Lower bounds from spin-reflection positivity for an acyclic C₁₂H₁₄ hydrocarbon in the Pariser–Parr–Pople model

The molecule is C₁₂H₁₄, with the SMILES C=CC=CC=CC(C=C)=CC=C. Its 12 carbons, numbered in that order, have one π orbital each, and the 11 bonds are 1–2–…–9, 10–11–12 and 7–10. The Hamiltonian is H = −t Σ hᵢⱼ + U Σ nᵢ↑nᵢ↓ + Σ Vᵢⱼ(nᵢ − 1)(nⱼ − 1), where hᵢⱼ = Σσ (c†ᵢσ cⱼσ + h.c.) hops along a bond. Here t = 2.4 eV and U = 8 eV. The geometry is idealized as flat, with bonds of 1.4 Å and 120° angles; 1–2–3–4, 2–3–4–5, 3–4–5–6, 4–5–6–7, 5–6–7–8, 10–7–8–9, 6–7–10–11 and 7–10–11–12 are trans. The last sum has each pair of atoms once. At r Å apart, Vᵢⱼ is the screened form U/(2√(1 + 0.6117r²)) rounded to 0.01 eV, which at the shortest distances gives 2.70 eV at 1.40 Å, 1.87 eV at 2.42 Å and 1.66 eV at 2.80 Å.

E(M) is the lowest energy of this finite lattice model with 12 π electrons and Sᶻ = M, that is, with total spin at least M. We certify these energies and the spin gap.

Bounds are rounded outwards (lower ones down, upper ones up), unless marked ≈. Differences and percentages come from the printed numbers, and errors marked < are rounded up.

Atoms 1, 3, 5, 7, 9 and 11 form one sublattice, against six in the other, and we start from half the difference, M = 0. Exchange particles and holes for the down spins, with a sign on one sublattice. A state becomes a 924×924 matrix W, indexed by the occupations a of six up electrons and b of six down holes. H acts as L(W) = TW + WT + D∘W, where T is the spinless hopping, ∘ multiplies entries, and D(a, b) = ½Σᵢⱼ Vᵢⱼ(aᵢ − bᵢ)(aⱼ − bⱼ) with Vᵢᵢ = 8 eV. Moving one electron from atom 1 to 2 costs D = 8 − 2.7 = 5.3 eV. The matrix V has no eigenvalue below 4.65 eV, so the cross term −a·Vb is minus a Gram matrix.

Replacing a Hermitian W by |W| can't raise that term and changes no other, so some lowest state has W₀ ⪰ 0 (Lieb). If W ≻ 0 and L(W) ⪰ eW, then E(0) tr(W₀W) = tr(W₀L(W)) ≥ e tr(W₀W). This matrix form of Barta's bound needs only 924×924 factorizations for 853,776 amplitudes. The Hückel levels are ±4.975, ±4.192, ±3.207, ±2.798, ±1.583 and ±0.645 eV. W = 1 has L(W) = 2T, so the lowest six give e ≈ 2×(−17.400) = −34.800 eV. The best determinant found gives −19.23271 eV and a converged Lanczos vector −21.63457 eV. Errors below are measured from the latter, as shares of the correlation energy between the two, 2.40186 eV.

The matrix exp(−βT) is a projected spin-density-wave state, and multiplying its entries by exp(−gD), a Jastrow factor, keeps it positive (β and g are in 1/eV). With tr W² = 1 and δ = 10⁻⁷ added to the diagonal, the largest e and the Rayleigh quotient bracket E(0) (a dash is below −100):

β | g = 0 | g = 0.02 | g = 0.05 | g = 0.07 | g = 0.1
0.2 | [−24.4, −17.2] | [−25.0, −16.5] | [−25.9, −15.2] | [−26.4, −14.3] | [−27.3, −12.9]
0.4 | [–, −19.8] | [−57, −20.2] | [−23.0, −20.1] | [−23.3, −19.7] | [−24.2, −18.8]
0.5 | [–, −19.8] | [−87, −20.4] | [−28.6, −20.80] | [−22.7, −20.68] | [−23.5, −20.0]
1 | [–, −18.8] | [–, −19.9] | [−57, −20.99] | [−41, −21.33] | [−33, −21.31]
2 | [–, −18.3] | [–, −19.4] | [−95, −20.64] | [−76, −21.06] | [−59, −21.18]
5 | [–, −18.1] | [–, −19.3] | [–, −20.5] | [–, −20.95] | [–, −21.09]

The best lower bound here, at β = 0.5 and g = 0.07, errs by 44%, and the best upper bound, at β = 1 and g = 0.07, by 13%. The latter state's own lower bound is worse than that of W = 1. Lanczos vectors grown from W = 1 needn't be positive, so δ is tuned for their lower bounds.

steps | least eigenvalue of W | δ | E(0) ≥ | error | E(0) ≤ | error
4 | −0.04 | 0.1 | −27.78 | 256% | −17.126 | 188%
8 | −0.01 | 0.1 | −24.08 | 102% | −21.021 | 26%
12 | −0.006 | 0.1 | −27.04 | 225% | −21.570 | 2.7%
16 | −7×10⁻⁴ | 0.01 | −26.01 | 182% | −21.6290 | 0.23%
24 | −6×10⁻⁵ | 3×10⁻⁴ | −22.93 | 54% | −21.63453 | 0.0017%
32 | −2×10⁻⁶ | 10⁻⁵ | −21.666 | 1.3% | −21.63457 | <0.0005%

After 86 Lanczos steps, W's eigenvalues begin 0.813, 0.323, 0.235, 0.188 and 0.172, and 24 of the 924 are below 10⁻⁷. With δ = 10⁻⁹ it proves −21.63458 ≤ E(0) ≤ −21.63457 eV, in 7.1 s. Other sectors go the same way.

M | size of W | free electrons | E(M) ≥ | E(M) ≤ | E(M) − E(M − 1)
0 | 924 | −34.800 | −21.6346 | −21.6345 | –
1 | 792 | −33.510 | −20.7913 | −20.7912 | [0.8432, 0.8434]
2 | 495 | −30.344 | −18.7741 | −18.7740 | [2.0171, 2.0173]
3 | 220 | −24.748 | −15.1761 | −15.1760 | [3.5979, 3.5981]
4 | 66 | −18.334 | −11.2263 | −11.2262 | [3.9497, 3.9499]
5 | 12 | −9.950 | −6.1245 | −6.1244 | [5.1017, 5.1019]
6 | 1 | 0.000 | 0.0000 | 0.0000 | [6.1244, 6.1245]

So the ground state is a singlet, and the lowest state of higher spin is 0.8432 to 0.8434 eV above it, against 1.290 eV for free electrons.